Bounds on the strength of the ²Au → ²Bg line of the trans-stilbene radical cation

The trans-stilbene radical cation, C₁₄H₁₂⁺, has the SMILES C(=C/c1ccccc1)\c1ccccc1 when neutral, whose order numbers its heavy atoms. It is held planar, with these (y, z) in Å and their images under (y, z) → (−y, −z): C1 (−0.47, −0.51), C3 (0.20, 1.91), C4 (1.31, 2.81), C5 (1.12, 4.18), C6 (−0.19, 4.69), C7 (−1.30, 3.83), C8 (−1.12, 2.46). Hydrogens lie on the outer bisectors, with C–H = 1.09 Å. Ĥ is the Coulomb Hamiltonian of 7 of its 13 valence π electrons (88 electrons in all are frozen) in 8 orbitals: π₄² π₅² π₆² π₇¹ of Hartree–Fock (ROHF) in 6-31G, and the lowest 4 of the 7 virtual π combinations closest to the STO-3G space. Its rounded integrals define a finite-basis problem, not the continuum one. Energies are in mEh, with totals counted from E(ROHF) = −536.708 Eh. The spin-averaged Fock levels are π₄ −490 (16% each on C3 and C9), π₅ −486, π₆ −486, π₇ −321 (24% each on C1 and C2), π₈ −25 (18% each on C1 and C2), π₉ 92 (14% each on C12 and C6), π₁₀ 94 and π₁₁ 95. Percentages are uncertified weights of orbitals on atoms and, below, of vectors in excitations i → a of the ROHF determinant (only the largest are listed). The active orbitals are then relaxed to minimize the mean energy of the two states below (CASSCF), and keep their names.

ψ₀ is the lowest of 1176 ²Au states and ψ₁ the lowest of 1176 ²Bg states (in C₂h), ω above it. Bound T = |⟨ψ₁|Σy|ψ₀⟩|, with the sum over electrons, in bohr, and this component's oscillator strength f = ⅔ωT² (ω in Eh), given sharp floors under the next level of each symmetry. The trial pairs φ₀, φ₁ start from the determinant with ROHF's occupations and its best combination of single excitations (rank 0/1), and are improved by the Ritz method in their Krylov spaces. Bounds are rounded outwards. Widths are taken from the printed bounds; other table entries, intermediate steps and diagnostics use unrounded values.

As an exception, the bounds on f come from the printed ones on T and ω. The sines s₀ and s₁ and the margin e are rounded up, and the percentage after “at least” down.

ψ₁ is 76% π₅ → π₇, 8.1% π₆ → π₈ and 4.0% π₅ → π₉. The second levels, rounded down and proved by untimed Cholesky factorizations, are β = 40 for ²Au (78% π₆ → π₇) and 51 for ²Bg (79% π₄ → π₇). Filling the highest eigenvalues of y in these orbitals, 1.69, 1.51, 1.26 and 0.81, with 7 electrons gives ‖Σy‖ ≤ 9.8.

A trial state with mean energy E and spread σ is within an angle tan θ ≤ σ/(β − E) of its target; call the resulting sines s₀ and s₁. Let t = |⟨φ₁|Σy|φ₀⟩|, and let Δ_j = √(‖Σy φ_j‖² − t²) be the size of whatever else the operator makes of φ_j. Splitting each ψ along and across its φ, Cauchy–Schwarz puts T within e = s₁Δ₀ + s₀Δ₁ + s₀s₁‖Σy‖ of t cos θ₀ cos θ₁.

At Krylov 12, tan θ₀ ≤ 0.1830/(40 + 53.2563) and tan θ₁ ≤ 0.7828/(51 − 40.2930), so s₀ = 0.00197 and s₁ = 0.0730. There t = 0.3368, Δ₀ = 2.85 (26% π₆ → π₈ and 25% π₅ → π₉) and Δ₁ = 2.77 (24% π₅ π₆ → π₇ π₈ and 21% π₄ π₅ → π₇ π₁₁). So e = 0.0730×2.85 + 0.00197×2.77 + 0.00197×0.0730×9.8 ≈ 0.215, and T lies between 0.9973×0.3368 − e and 0.3368 + e, in [0.12, 0.56]. Temple's corrections σ²/(β − E) are 0.000359 and 0.0572, which put ω in [93.492, 93.550] about E₁ − E₀ = 93.5493.
trial pair | dimensions | ms | t | Δ₀ | Δ₁ | s₀ | s₁ | T | ω | f
rank 0/1 | 1/16 | 0.4 | 0.4470 | 3.41 | 3.20 | no bound, as E > β | – | – | – | –
Krylov 2 | 2/2 | 5 | 0.3759 | 2.90 | 2.78 | 0.612 | 0.998 | [0, 11] | [−734, 147] | ≤ 12
Krylov 4 | 4/4 | 9 | 0.3431 | 2.85 | 2.75 | 0.177 | 0.901 | [0, 5.0] | [51, 97] | [0, 1.7]
Krylov 6 | 6/6 | 12 | 0.3360 | 2.85 | 2.77 | 0.0678 | 0.627 | [0, 2.8] | [86.7, 94.1] | [0, 0.50]
Krylov 8 | 8/8 | 15 | 0.3362 | 2.85 | 2.77 | 0.0192 | 0.289 | [0, 1.3] | [92.5, 93.6] | [0, 0.11]
Krylov 12 | 12/12 | 21 | 0.3368 | 2.85 | 2.77 | 0.00197 | 0.0730 | [0.12, 0.56] | [93.492, 93.550] | [0, 0.020]
Krylov 16 | 16/16 | 26 | 0.3411 | 2.85 | 2.77 | 0.000181 | 0.0909 | [0.07, 0.61] | [93.456, 93.546] | [0, 0.024]
Krylov 24 | 24/24 | 37 | 0.3428 | 2.85 | 2.77 | 1.02×10⁻⁵ | 0.0103 | [0.313, 0.372] | [93.538, 93.540] | [0.0061, 0.0087]

At Krylov 24, 99.9% of e comes from the upper state's angle alone; the upper state is 11 below its β, and the lower one 93. T's interval, of first order in the errors, is 17% of its middle wide, while ω's, of second order, is 0.0021%. This space has no diffuse or outer correlating orbitals, so the real line can lie far from the model's. The starting pair gives f = 0.0112, at least 28% too high.